Pairing of 15 active electrons in levels of a periodic 6×6 tight-binding lattice: quasi-spin bounds

Above one frozen level, the model keeps seven levels at ε = 0, 1, 2, 3, 4, 5, 6 (in model units), with room for 4, 4, 4, 10, 4, 4, 4 time-reversed pairs. Of the 15 electrons, one in level 1 stays unpaired (seniority 1), and its fixed energy 0 is left out. With p_j pairs in level j, and S₊ = Σ S_j₊ creating a pair in any state,
H = 2 p₂ + 4 p₃ + 6 p₄ + 8 p₅ + 10 p₆ + 12 p₇ − G S₊S₋, G = 0.5.
Bound the lowest energy E in this sector.

Bounds are rounded outwards (lower ones down, upper ones up), and the terms that go into them to the safe side. Gaps come from the printed numbers, unless stated otherwise.

Blocking leaves Ω = 3, 4, 4, 10, 4, 4, 4 places for 7 pairs. The levels are quasi-spins 3/2, 2, 2, 5, 2, 2, 2, with S_j₊S_j₋ = p_j(Ω_j − p_j + 1). The Fermi sea p = (3, 4, 0, 0, 0, 0, 0) gives E ≤ 8 − 0.5·(3·1 + 4·1) = 4.5. The total quasi-spin is ≤ 33/2, so its Casimir gives S₊S₋ ≤ 7·27 = 189 and E ≥ 8 − 0.5·189 = −86.5. The state φ that attains 189 fills each level to 7/33, and has energy (7/33)·204 − 94.5 ≤ −51.2.

Pair vibrations (RPA). Close the lowest two levels, with seven pairs and energy 8. Let b = S_j₋/√Ω_j above and S_j₊/√Ω_j below. Then b†b is at most the number of excitations and [b, b†] ≤ 1, so Bogoliubov's sum of squares for true bosons, if stable, still bounds H from below. Give the bosons the coupling 0.07, and bound the other 0.43 of G by the Casimir. The modes solve
3/z + 4/(z − 2) + 4/(4 − z) + 10/(6 − z) + 4/(8 − z) + 4/(10 − z) + 4/(12 − z) = 1/0.07.
At z = 2.81 the left side is at most 1.068 + 4.939 + 3.362 + 3.135 + 0.771 + 0.557 + 0.436 < 1/0.07, so this chemical potential is stable, and the roots below that are ≤ 0.25 and 2.81. Their shifts from the closed levels give the zero-point energy, so E ≥ 8 − (0.25 − 0) − (2.81 − 2) − 0.43·189 ≥ −74.4.

Cauchy–Schwarz. With weights w = 0.12, 0.13, 0.13, 0.29, 0.12, 0.11, 0.1 of sum 1, S₊S₋ ≤ Σ S_j₊S_j₋/w_j, so H ≥ Σ f_j(p_j) with convex f_j:
f₁ = −(0.5/0.12) p(4 − p), increments −12.5, −4.2, 4.2
f₂ = 2 p − (0.5/0.13) p(5 − p), increments −13.4, −5.7, 2.0, 9.7
f₃ = 4 p − (0.5/0.13) p(5 − p), increments −11.4, −3.7, 4.0, 11.7
f₄ = 6 p − (0.5/0.29) p(11 − p), increments −11.2, −7.8, −4.3, −0.9, …, 19.8
f₅ = 8 p − (0.5/0.12) p(5 − p), increments −8.7, −0.3, 8.0, 16.3
f₆ = 10 p − (0.5/0.11) p(5 − p), increments −8.2, 0.9, 10.0, 19.1
f₇ = 12 p − (0.5/0.1) p(5 − p), increments −8.0, 2.0, 12.0, 22.0
The 7 smallest increments end at −8.0 (next: −7.8) and give p = (1, 1, 1, 1, 1, 1, 1), so E ≥ −12.5 − 13.39 − 11.39 − 11.25 − 8.67 − 8.19 − 8 ≥ −73.4.

Two-level pieces. Write H as a sum of six pieces, each with one step of the spectrum and a share of G, so that E is at least the sum of their minima. With q pairs above level k, a piece is tridiagonal in q, for two quasi-spins that Perron–Frobenius makes maximal.
k | piece | quasi-spins | q | lowest ≥
1 | 2 q − 0.085 S₊S₋ | 3/2, 15 | 4 to 7 | −4.26
2 | 2 q − 0.11 S₊S₋ | 7/2, 13 | 0 to 7 | −11.01
3 | 2 q − 0.115 S₊S₋ | 11/2, 11 | 0 to 7 | −13.86
4 | 2 q − 0.09 S₊S₋ | 21/2, 6 | 0 to 7 | −13.45
5 | 2 q − 0.07 S₊S₋ | 25/2, 4 | 0 to 7 | −11.18
6 | 2 q − 0.03 S₊S₋ | 29/2, 2 | 0 to 4 | −5.07
Piece 1 has diagonal (−1.435, −1.39, −1.005, −0.28) and off-diagonal −0.085·(√390, √600, √504). Shifted by 4.26, its pivots are 2.83, 1.87, 0.940, 0.11 > 0.
Piece 2 has diagonal (−0.77, −2.18, −3.15, −3.68, −3.77, −3.42, −2.63, −1.4) and off-diagonal −0.11·(√182, √600, √1080, √1472, √1650, √1512, √980). Shifted by 11.01, its pivots are 10.2, 8.61, 7.02, 5.47, 3.98, 2.58, 1.28, 0.35 > 0.
Piece 6 has diagonal (−4.83, −2.44, 0.07, 2.7, 5.45) and off-diagonal −0.03·(√644, √864, √750, √416). Shifted by 5.07, its pivots are 0.240, 0.215, 1.52, 7.33, 10 > 0.
Summing all six, E ≥ −58.83.

Barta. No off-diagonal element of H is positive, so E is at least the least local energy Hψ/ψ of any ψ > 0. With the amplitude Π x_j^p_j on each placement of the 7 pairs, Hψ/ψ = Σ 2ε_j p_j − G[7 + (Σ p_j/x_j)(Σ (Ω_j − p_j) x_j)]. For x = 1, 0.8633, 0.7431, 0.657, 0.5874, 0.5323, 0.4857, the five lowest of the 1,492 fillings p and the highest are
(0, 0, 0, 0, 4, 3, 0): 62 − 0.5·(7 + 12.4456·18.4707) ≥ −56.44
(0, 0, 0, 3, 4, 0, 0): 50 − 0.5·(7 + 11.376·18.0966) ≥ −56.44
(3, 4, 0, 0, 0, 0, 0): 8 − 0.5·(7 + 7.6334·15.964) ≥ −56.43
(0, 0, 0, 0, 0, 3, 4): 78 − 0.5·(7 + 13.8715·18.8775) ≥ −56.43
(3, 0, 4, 0, 0, 0, 0): 16 − 0.5·(7 + 8.383·16.4448) ≥ −56.43
(3, 0, 0, 0, 0, 0, 4): 48 − 0.5·(7 + 11.2356·17.4744) ≥ −53.67
So E ≥ −56.44.

The projected BCS state (S₁₊ + 0.87 S₂₊ + 0.76 S₃₊ + 0.67 S₄₊ + 0.59 S₅₊ + 0.53 S₆₊ + 0.48 S₇₊)⁷|blocked⟩/7! has a squared norm of about 26433, the t⁷ coefficient of (1 + t)³ (1 + 0.7569 t)⁴ (1 + 0.5776 t)⁴ (1 + 0.4489 t)¹⁰ (1 + 0.3481 t)⁴ (1 + 0.2809 t)⁴ (1 + 0.2304 t)⁴. It has ⟨p⟩ ≈ 1.11, 1.22, 0.993, 2.03, 0.655, 0.544, 0.455 and, from unrounded values, Σ 2ε_j⟨p_j⟩ ≤ 34.7198 and ⟨S₊S₋⟩ ≥ 180.4256, so E ≤ 34.7198 − 0.5·180.4256 ≤ −55.493. Barta's least and greatest local energies Hψ/ψ for a converged ψ > 0 (1,492 components, 60 ms) give −55.496 ≤ E ≤ −55.495, with ⟨p⟩ ≈ 1.11, 1.21, 0.989, 2.02, 0.663, 0.549, 0.459. That upper bound is a gain of 59.995 on the sea, of which this projected state misses 0.0033%.

The column G = 0.5 gives the gap from each lower bound above to −55.495, as a share of that gain. The other two use their own gains, and retuned, unrounded bounds.
method | G = 0.125 | G = 0.5 | G = 2 | time
Casimir | 665% | 52% | 10% | <1 ms
bosons | 253% | 32% | 6.7% | 0.2 s
Cauchy–Schwarz | 116% | 30% | 22% | 0.2 s
two-level pieces | 139% | 5.6% | 0.28% | 0.2 s
Barta | 75% | 1.6% | 0.069% | 50 ms